A wire with seven sharp bends

A hard-walled strip of width 1 has mitred corners. Its centre line comes from infinity, turns 150° left at A, runs 2.5, turns 60° right at B, runs 1.5, turns 90° right at C, runs 1, turns 60° left at D, runs 3, turns 90° right at E, runs 3, turns 150° left at F, runs 5, turns 90° right at G, and goes on for ever. Bound the eigenvalues λₙ of −∇² below the continuum's edge π².

Bounds are rounded outwards (lower ones down, upper ones up), and the sector's radius is rounded down. Gaps and binding energies come from the printed numbers.

A 30° sector of radius 3.863 fits into the outer corner at A, out to the inner corner. The first zero of J₆ is below 9.937, so λ₁ ≤ (9.937/3.863)² ≤ 6.618, which is already below the edge.

Let the two leads start 1/4 beyond the first and last inner corners. Cut each lead off. A hard wall at the cut raises the levels. A Robin wall with the coefficient κ = √(t − ε), where t is that lead's threshold, can only lower any level that lies below the energy ε. With ε at the edge, finite elements (Lehmann–Goerisch from below, Ritz from above) bracket the count:

lead kept, in widths | Robin levels ≥ | hard levels ≤ | count | time
0 | 5.640, 5.822, 8.729, 8.910, 9.282, 10.12 | 5.823, 6.008, 8.912, 9.284, 9.989 | 4 to 5 | 1.3 s
1/2 | 5.790, 5.822, 8.910, 8.985, 9.282, 10.09 | 5.823, 5.846, 8.912, 9.284, 9.484, 10.29 | 5 | 1.2 s
3/2 | 5.813, 5.822, 8.910, 9.133, 9.282, 10.04 | 5.823, 5.823, 8.912, 9.220, 9.284, 10.23 | 5 | 1.0 s

Putting ε at each level gives the lower bounds below, and trial tails that decay at the rate κ give the upper ones. Binding is the edge minus the upper bound.

n | κ | lower | upper | binding/edge | gap/binding
1 | 2.011 | 5.8150 | 5.8200 | 41.0% | 0.12%
2 | 2.011 | 5.82233 | 5.82240 | 41.0% | 0.0017%
3 | 0.9787 | 8.91073 | 8.91138 | 9.71% | 0.068%
4 | 0.8345 | 9.1713 | 9.1728 | 7.06% | 0.22%
5 | 0.7655 | 9.28260 | 9.28328 | 5.94% | 0.12%

So exactly five levels lie below the edge. By the same method, a lone bend has its lowest level in [9.7195, 9.7199] at 60°, [9.1690, 9.1702] at 90° and [5.8233, 5.8309] at 150°. So by the upper bounds λ₁ binds 1.00 times as strongly as the sharpest bend alone. The table gives the trial probabilities (uncertified). Levels 1 and 2 are left out, as nearly degenerate.

n | AB | BC | CD | DE | EF | FG | both ends
3 | 4.2% | 37.5% | 36.6% | 19.4% | 1.5% | 0.1% | 0.7%
4 | <0.1% | <0.1% | <0.1% | <0.1% | 0.1% | 49.5% | 50.4%
5 | 0.8% | 3.9% | 2.1% | 46.7% | 42.5% | 3.8% | 0.2%